He⁺ in a hard sphere with a magnetic field

In atomic units and without spin, H = ½(p + A)² − 2/r, with A = 0.2(−y, x, 0), in the continuum ball r < 3, with ψ = 0 at its wall. Enclose E, the lowest level with L_z = −2 and even parity in z. Levels are counted within that sector.

Bounds are rounded outwards (lower ones and floors down, upper ones up). Gaps come from the printed numbers.

Split off U = 0.02(x² + y²), which is at least 0 in the ball. The rest, including 0.2L_z, separates, and local energies bound its first levels:
level | orbital | at least
1 | 3d | 0.321
2 | 5g | 2.350
3 | 4d | 2.808

Try f = r²(3 − r)Y(2, −2), where Y(ℓ, m) are normalized spherical harmonics with Condon–Shortley signs.
  (x² + y²)Y(2, −2) = r²[(6/7)Y(2, −2) − (2√3/21)Y(4, −2)], and ⟨r²⟩ = 252/55.
With ⟨½p²⟩ = 2 and ⟨1/r⟩ = 1/2, ⟨H⟩ ≈ 2 − 1 − 0.4 + 0.078545, so E ≤ 0.679, and the variance is 1.993. Temple's bound E ≥ ⟨H⟩ − variance/(ρ − ⟨H⟩) needs a floor ρ under level 2 but above ⟨H⟩, and 2.350 is one.

With ρ = 2.350 as the floor for level 2, the single function f gives about 0.6785 − 1.993/1.672, so E ≥ −0.6. Two orthogonal functions, each normalized, do better:
function | row of H | row of H² | coefficient
r²(3 − r)Y(2, −2) | 0.6785, 0.9934 | 2.4537, 9.1144 | 30
r²(3 − r)(r − 21/10)Y(2, −2) | 0.9934, 3.8019 | 9.1144, 37.0666 | −7
That mixture has ⟨H⟩ ≈ 379.7151/949 ≈ 0.40012, ⟨H²⟩ ≈ 196.5454/949 ≈ 0.20711 and variance 0.04701, so 0.376 ≤ E ≤ 0.401.

Lehmann's lower bound is Temple's for the best mixture. Here it and Ritz's upper bound use polynomials in r, x, y and z that vanish at the wall, and Δ ≈ 2.02 is the distance to level 2.
degree | functions | Lehmann from 2.350 | Ritz | gap/Δ | seconds, given the matrices
3 | 1 | −0.6 | 0.7 | 0.64 | 0.003
4 | 2 | 0.376 | 0.390 | 0.0069 | 0.003
5 | 4 | 0.38236 | 0.38262 | 1.3e-4 | 0.003
6 | 6 | 0.382471 | 0.382549 | 3.9e-5 | 0.002
7 | 9 | 0.38253929 | 0.38253954 | 1.2e-7 | 0.003

The best function has ⟨x² + y²⟩ ≈ 3.04 (f has 3.93), and its largest weights are 0.999960 on Y(2, −2) and 4.0e-5 on Y(4, −2) (uncertified).

Scaling the applied field:
factor | steps in s | level 2's floor before | after | lower | upper
0.1 | 0 | 2.710 | 2.710 | 0.68197 | 0.68198
0.3 | 0 | 2.630 | 2.630 | 0.60690 | 0.60691
0.7 | 0 | 2.470 | 2.470 | 0.47143 | 0.47144
1 | 0 | 2.350 | 2.350 | 0.38253 | 0.38254
1.3 | 0 | 2.230 | 2.230 | 0.30431 | 0.30432